Two bosons in a harmonic trap with a barrier, in one dimension

Two bosons (ħ = m = 1) move in the continuum on the whole line, in the potential v(x) = 0.125x² + exp(−x²/0.25). They have the Rydberg-dressed repulsion w(r) = 1/[1 + (r/2)⁶]. E is the lowest level, and E′ the second level.

Bounds, including those on v and orbital energies, are rounded outwards (lower ones down, upper ones up). Tabulated gaps come from the printed numbers.

Cutting the line at ±7 with Neumann conditions can only lower E, and v ≥ 6.125 outside. With one or two particles out there, their repulsion dropped and the rest bounded as below, the energy is at least 0.514 + 6.125 = 6.639 or 2 × 6.125 = 12.250. So a lower bound for |x| < 7 holds on the whole line, up to 6.639.

Inside the cuts, orbitals 1 to 6 have energies of at least 0.514, 0.783, 1.404, 1.791, 2.351, 2.792. Dropping w gives E ≥ 2 × 0.514 = 1.028.

A preliminary trial state gives E ≤ 1.5. Bazley's inequality w ≥ P[P(w + c)⁻¹P]⁻¹P − c holds for any projection P and shift c > 0. If P keeps the orbital products with energy under the cutoff 1.5 + c, all others stay at or above 1.5, and a finite matrix gives the bound. For the orbitals (1,1) alone, ⟨w⟩ ≈ 0.702 would become 1/0.9549 − 0.5 ≈ 0.547 at c = 0.5. The cutoff 2 keeps (1,1), (1,2), (1,3) and (2,2), where 1/(w + 0.5) ≈ [[0.955, 0, −0.240, −0.318], [0, 0.771, 0, 0], [−0.240, 0, 1.142, 0.342], [−0.318, 0, 0.342, 1.189]]. From unrounded entries and orbital energies, H becomes [[1.707, 0, 0.168, 0.267], [0, 2.094, 0, 0], [0.168, 0, 2.401, −0.237], [0.267, 0, −0.237, 2.047]], which gives 1.484. The best trial state's main configurations in the first eight orbitals have these uncertified weights.
orbitals | energy | in that matrix's lowest state | in the best trial state
(1,1) | 2 × 0.514 = 1.028 | 0.6665 | 0.6696
(2,2) | 2 × 0.783 = 1.566 | 0.2550 | 0.2493
(1,3) | 0.514 + 1.404 = 1.918 | 0.0785 | 0.0789
(2,4) | 0.783 + 1.791 = 2.574 | left out | 0.0009
(1,5) | 0.514 + 2.351 = 2.865 | left out | 0.0002
(2,6) | 0.783 + 2.792 = 3.575 | left out | 0.0002
(4,4) | 2 × 1.791 = 3.582 | left out | 0.0002
all others | – | under 0.0005 | 0.0007

Rayleigh–Ritz with walls at ±7 gives upper bounds, and gaps are relative to w's effect, 0.465.
c | cutoff | Neumann states | lower | upper | gap | time
0.5 | 2 | 4 | 1.484 | 1.499 | 3.2% | 40 ms
2 | 3.5 | 12 | 1.4920 | 1.4964 | 0.95% | 30 ms
5 | 6.5 | 43 | 1.49324 | 1.49355 | 0.067% | 40 ms
10 | 11.5 | 125 | 1.493292 | 1.493321 | 0.0062% | 60 ms
30 | 31.5 | 454 | 1.4932979 | 1.4933001 | 0.00047% | 0.27 s
So 1.4932979 ≤ E ≤ 1.4933001. Even without w, the enclosures of the orbital energies would leave a gap of 1.3×10⁻⁶. The trial state has ⟨w⟩ ≈ 0.255 and largest natural occupations 1.492, 0.501, 0.005, 0.001.

The same method encloses the other states.
state | bound without w (inside the cuts) | main orbitals and weight | lower | upper | minus E
second level | 1.297 | (1,2), 78% | 2.055834 | 2.055855 | [0.5625339, 0.5625571]
third level | 1.566 | (2,2), 52% | 2.156968 | 2.156984 | [0.6636679, 0.6636861]

Other repulsions give:
w | E | E′ − E
0.1/[1 + (r/2)⁶] | [1.09713, 1.09714] | [0.28745, 0.28747]
0.25/[1 + (r/2)⁶] | [1.19081, 1.19082] | [0.32149, 0.32151]
0.5/[1 + (r/2)⁶] | [1.32116, 1.32117] | [0.39481, 0.39483]
1.5/[1 + (r/2)⁶] | [1.59475, 1.59476] | [0.64928, 0.64930]